Two-electron density-matrix bounds for triplet NS⁻, (12e, 8o)

The bond length is set to 1.61 Å. H is the Coulomb Hamiltonian of 12 electrons in the 8 natural orbitals of a ³A₂ CASSCF/def2-TZVP solution, with 6 inner orbitals (4 a₁, 1 b₁, 1 b₂) kept full. This finite model is defined by its integrals in double precision, and its lower bounds say nothing about the continuum.

Orbitals (C2v labels; main atomic weights):
1 (a₁): mainly s (σ); S 3s 79%, N 2s 19%
2 (a₁): σ on N; N 2s 70%, N 2p 12%
3 (b₁), 4 (b₂): π; S 3p 75%, N 2p 25%
5 (a₁): σ; N 2p 52%, S 3p 44%
6 (b₁), 7 (b₂): π*; N 2p 72%, S 3p 25%
8 (a₁): σ*; S 3p 46%, N 2p 32%

The determinant Φ with occupations |22222110⟩ and unpaired spins up lies at −451.9625 hartree. E is H's lowest triplet eigenvalue, in millihartree (mEh) from there, and −E will be called the correlation energy. How closely does each positivity condition bound E, and what does it forbid?

Energy bounds are rounded outwards (lower ones down, upper ones up). The gaps and percentages that follow come from the printed numbers, and are rounded down where marked ≥.

⟨H⟩ is linear in the one- and two-electron density matrices (the moments), so its minimum under conditions that every state obeys is a lower bound, here certified in interval arithmetic. The minimizing moments are called the optimum. With annihilators a, occupations n = a†a and their total N, ⟨B†B⟩ ≥ 0 for any linear combination B of monomials aa (D), a†a† (Q) or a†a (G). For aaa (T1) or a†aa (T2), the three-electron terms cancel in ⟨B†B + BB†⟩ ≥ 0. With S_z = S = 1, the sum rules are ⟨X(N↑ − 7)⟩ = ⟨X(N↓ − 5)⟩ = ⟨XS₊⟩ = 0 for X = 1 or a†a. They fix 21 ↑↑, 35 ↑↓ and 10 ↓↓ electron pairs, and 0, 3 and 3 hole pairs. The 876 distinct moments fill blocks of these sizes.
operators | A₁ | A₂ | B₁ | B₂
D, Q, ΔS_z = 0 | 24 | 8 | 16 | 16
D, Q, ΔS_z = ±1 | 8 | 4 | 8 | 8
G, ΔS_z = 0 | 48 | 16 | 32 | 32
G, ΔS_z = ±1 | 24 | 8 | 16 | 16
T1, ΔS_z = ±1/2 | 64 | 48 | 56 | 56
T1, ΔS_z = ±3/2 | 12 | 16 | 14 | 14
T2, ΔS_z = ±1/2 | 224 | 144 | 184 | 184
T2, ΔS_z = ±3/2 | 64 | 48 | 56 | 56

H couples Φ by V = 131 mEh to a function with occupations |22121211⟩ that lies Δ = 995 above it, so those two alone reach about Δ/2 − √(V² + Δ²/4) = −17. Full CI (96 ³A₂ functions) gives a state Ψ with the leading weights |22222110⟩ 0.956, |22121211⟩ 0.011, |22211121⟩ 0.011, |22112220⟩ 0.0098, |22220112⟩ 0.0070, |21222111⟩ 0.0013 and occupations 1.999, 1.997, 1.978, 1.978, 1.962, 1.022, 1.022, 0.043. Ψ proves E ≤ −52.7302 and is numerically exact, so a lower bound's gap to that is its own slack. Among cheaper upper bounds, CISD (47 functions) gives −50.4 and CISDT (84 functions) gives −51.92, with excitations counted by orbital occupations.

In the ladder, Pauli caps each spin orbital at one electron. An eigenvalue is the least value of a condition's mean square over B with coefficients of norm 1, and the last column has those below −10⁻⁵ of the next two conditions, at each optimum.
conditions | E ≥ | gap | gap over −E | seconds | eigenvalues
D | −11934 | 11881.2698 | 22532% | 0.4 | Q −4.8, G −30
D+Pauli | −8098 | 8045.2698 | 15257% | 0.4 | Q −1.0, G −8.7
DQ | −198.0 | 145.2698 | 275% | 0.5 | G −0.49, T1 −0.22
DG | −63.93 | 11.1998 | 21% | 0.6 | Q −0.023, T1 −0.0088
DQG | −54.278 | 1.5478 | 2.9% | 0.7 | T1 −0.00090, T2 −0.0020
DQG+T1 | −54.028 | 1.2978 | 2.5% | 1.2 | T2 −0.0016
DQG+T2 | −52.8279 | 0.0977 | 0.19% | 7.7 | –
DQG+T1+T2 | −52.8279 | 0.0977 | 0.19% | 9.6 | –

D alone lets orbital 1 [mainly s (σ)] hold 5.46 electrons, and Pauli closes 32% of the D gap.

The D+Pauli optimum violates Q, for example on orbitals 3, 4 [π]. For B = a†₃↑a†₄↑, B†B = (1−n₃↑)(1−n₄↑) = 1 − n₃↑ − n₄↑ + n₃↑n₄↑ has the rounded mean 0.000 in Ψ, but −0.927 in that optimum. In all, Q closes 98% of the D+Pauli gap. Imposing this inequality alone gives E ≥ −8068, or 0.4% of the gain from Q. All of Q on these 2 orbitals gives E ≥ −8013, or 1.1% of that gain.

The DQ optimum violates G, for example on orbitals 3 [π], 5 [σ], 6 [π*] and 8 [σ*]. Take B₁ = a†₆↓a₃↓, B₂ = a†₅↓a₈↓ and B₃ = a†₅↑a₈↑.
rounded mean of | Ψ | DQ
B₁†B₁ = n₃↓(1−n₆↓) = n₃↓ − n₃↓n₆↓ | 0.977 | 0.884
B₂†B₂ = (1−n₅↓)n₈↓ = n₈↓ − n₅↓n₈↓ | 0.017 | 0.101
B₃†B₃ = (1−n₅↑)n₈↑ = n₈↑ − n₅↑n₈↑ | 0.020 | 0.100
B₁†B₂ = a†₃↓a₆↓a†₅↓a₈↓ = a†₃↓a†₅↓a₈↓a₆↓ | −0.068 | −0.298
B₁†B₃ = a†₃↓a₆↓a†₅↑a₈↑ = a†₃↓a†₅↑a₈↑a₆↓ | −0.076 | −0.297
B₂†B₃ = a†₈↓a₅↓a†₅↑a₈↑ = −a†₅↑a†₈↓a₈↑a₅↓ | 0.010 | 0.002
For B = B₁ + 2B₂ + 2B₃, the last column gives ⟨B†B⟩ = 0.884 + 4×0.101 + 4×0.100 − 4×0.298 − 4×0.297 + 8×0.002 = −0.676, against 0.629 in Ψ. In all, G closes 99% of the DQ gap. Imposing this 3×3 block alone gives E ≥ −185.5, or 8.7% of the gain from G. All of G on these 4 orbitals gives E ≥ −136.0, or 43% of that gain.

The DG optimum violates Q, for example on orbitals 5 [σ] and 8 [σ*]. For B = a†₅↑a†₈↑, B†B = (1−n₅↑)(1−n₈↑) = 1 − n₅↑ − n₈↑ + n₅↑n₈↑ has the rounded mean 0.000 in Ψ, but −0.007 in that optimum. In all, Q closes 86% of the DG gap. Imposing this inequality alone gives E ≥ −63.37, or 5.8% of the gain from Q. All of Q on these 2 orbitals gives E ≥ −63.03, or 9.3% of that gain.

The DQG optimum violates T1, for example on orbitals 4 [π] and 6, 7 [π*]. For B = a₇↓a₆↓a₄↓ (braces are anticommutators), {B†, B} = n₄↓n₆↓n₇↓ + (1−n₄↓)(1−n₆↓)(1−n₇↓) = 1 − n₄↓ − n₆↓ − n₇↓ + n₄↓n₆↓ + n₄↓n₇↓ + n₆↓n₇↓ has the mean 0.00034 in Ψ, but −0.00018 in that optimum. In all, T1 closes 16% of the DQG gap. Imposing this inequality alone gains next to nothing. All of T1 on these 3 orbitals gains next to nothing.

The DQG optimum violates T2, for example on orbitals 2 [σ on N], 5 [σ], 6 [π*] and 8 [σ*]. Take B₁ = a†₈↑a₅↓a₂↓, B₂ = a†₆↑a₈↓a₆↓ and B₃ = a†₈↑a₈↓a₅↓, with {B₁†, B₂} = 0.
rounded mean of | Ψ | DQG
{B₁†, B₁} = n₂↓n₅↓(1−n₈↑) + (1−n₂↓)(1−n₅↓)n₈↑ = n₈↑ + n₂↓n₅↓ − n₂↓n₈↑ − n₅↓n₈↑ | 0.9661 | 0.9639
{B₂†, B₂} = (1−n₆↑)n₆↓n₈↓ + n₆↑(1−n₆↓)(1−n₈↓) | 0.9636 | 0.9615
{B₃†, B₃} = n₅↓(1−n₈↑)n₈↓ + (1−n₅↓)n₈↑(1−n₈↓) | 0.0013 | 0.0003
{B₁†, B₃} = −[n₅↓(1−n₈↑) − (1−n₅↓)n₈↑]a†₂↓a₈↓ = −(n₅↓ − n₈↑)a†₂↓a₈↓ | 0.0175 | 0.0182
{B₂†, B₃} = −[n₈↓ + (1−n₈↓)]a†₆↓a†₈↑a₆↑a₅↓ = −a†₆↓a†₈↑a₆↑a₅↓ | −0.0176 | −0.0173
For B = B₁ − B₂ − 38B₃, the last column gives ⟨B†B + BB†⟩ = 0.9639 + 0.9615 + 1444×0.0003 − 76×0.0182 − 76×0.0173 = −0.3394, against 1.1393 in Ψ. In all, T2 closes 94% of the DQG gap. Imposing this 3×3 block alone gives E ≥ −54.268, or 0.7% of the gain from T2. All of T2 on these 4 orbitals gives E ≥ −54.264, or 1.0% of that gain.

The DQG+T1 optimum violates T2, for example on orbitals 3, 4 [π] and 6, 7 [π*]. Take B₁ = a†₄↑a₇↓a₃↓, B₂ = a†₄↑a₆↓a₄↓ and B₃ = a†₃↑a₇↓a₄↓.
rounded mean of | Ψ | DQG+T1
{B₁†, B₁} = n₃↓(1−n₄↑)n₇↓ + (1−n₃↓)n₄↑(1−n₇↓) = n₄↑ − n₃↓n₄↑ + n₃↓n₇↓ − n₄↑n₇↓ | 0.01108 | 0.01156
{B₂†, B₂} = (1−n₄↑)n₄↓n₆↓ + n₄↑(1−n₄↓)(1−n₆↓) | 0.01062 | 0.01108
{B₃†, B₃} = (1−n₃↑)n₄↓n₇↓ + n₃↑(1−n₄↓)(1−n₇↓) | 0.00032 | 0.00022
{B₁†, B₂} = [(1−n₄↑) + n₄↑]a†₃↓a†₇↓a₆↓a₄↓ = a†₃↓a†₇↓a₆↓a₄↓ | 0.01061 | 0.01120
{B₁†, B₃} = −[n₇↓ + (1−n₇↓)]a†₃↑a†₃↓a₄↓a₄↑ = −a†₃↑a†₃↓a₄↓a₄↑ | −0.00032 | −0.00035
{B₂†, B₃} = −[n₄↓ + (1−n₄↓)]a†₃↑a†₆↓a₇↓a₄↑ = −a†₃↑a†₆↓a₇↓a₄↑ | 0.00000 | 0.00009
For B = B₁ − B₂ + B₃, the last column gives ⟨B†B + BB†⟩ = 0.01156 + 0.01108 + 0.00022 − 2×0.01120 − 2×0.00035 − 2×0.00009 = −0.00042, against 0.00016 in Ψ. In all, T2 closes 92% of the DQG+T1 gap. Imposing this 3×3 block alone gives E ≥ −54.020, or 0.7% of the gain from T2. All of T2 on these 4 orbitals gives E ≥ −53.987, or 3.4% of that gain.

The optima's moments, here and above, are uncertified. In this selection, n with no arrow counts both spins, and S is an orbital's spin.
rounded mean of | Ψ | DQG+T1+T2 | DQG+T1 | DQG | DQ
n₁ | 1.999 | 1.999 | 1.999 | 1.999 | 1.999
n₂ | 1.997 | 1.997 | 1.997 | 1.997 | 1.991
n₃, n₄ | 1.978 | 1.978 | 1.976 | 1.976 | 1.885
n₅ | 1.962 | 1.961 | 1.959 | 1.959 | 1.799
n₆, n₇ | 1.022 | 1.022 | 1.024 | 1.024 | 1.116
n₈ | 0.043 | 0.044 | 0.046 | 0.046 | 0.211
a†₈↑a†₈↓a₅↓a₅↑ | −0.084 | −0.085 | −0.087 | −0.088 | −0.294
a†₈↑a†₈↓a₂↓a₂↑ | −0.022 | −0.022 | −0.024 | −0.024 | −0.025
a†₈↑a†₈↓a₁↓a₁↑ | −0.019 | −0.018 | −0.020 | −0.020 | −0.012
S₆·S₇ | 0.242 | 0.242 | 0.241 | 0.241 | 0.214
S₅·S₈ | −0.016 | −0.015 | −0.017 | −0.016 | −0.003

So −52.8279 ≤ E ≤ −52.7302. CISD provably holds at least 50.4/54.278 ≥ 92.8% of the correlation energy by DQG, and 50.4/52.8279 ≥ 95.4% by DQG+T1+T2.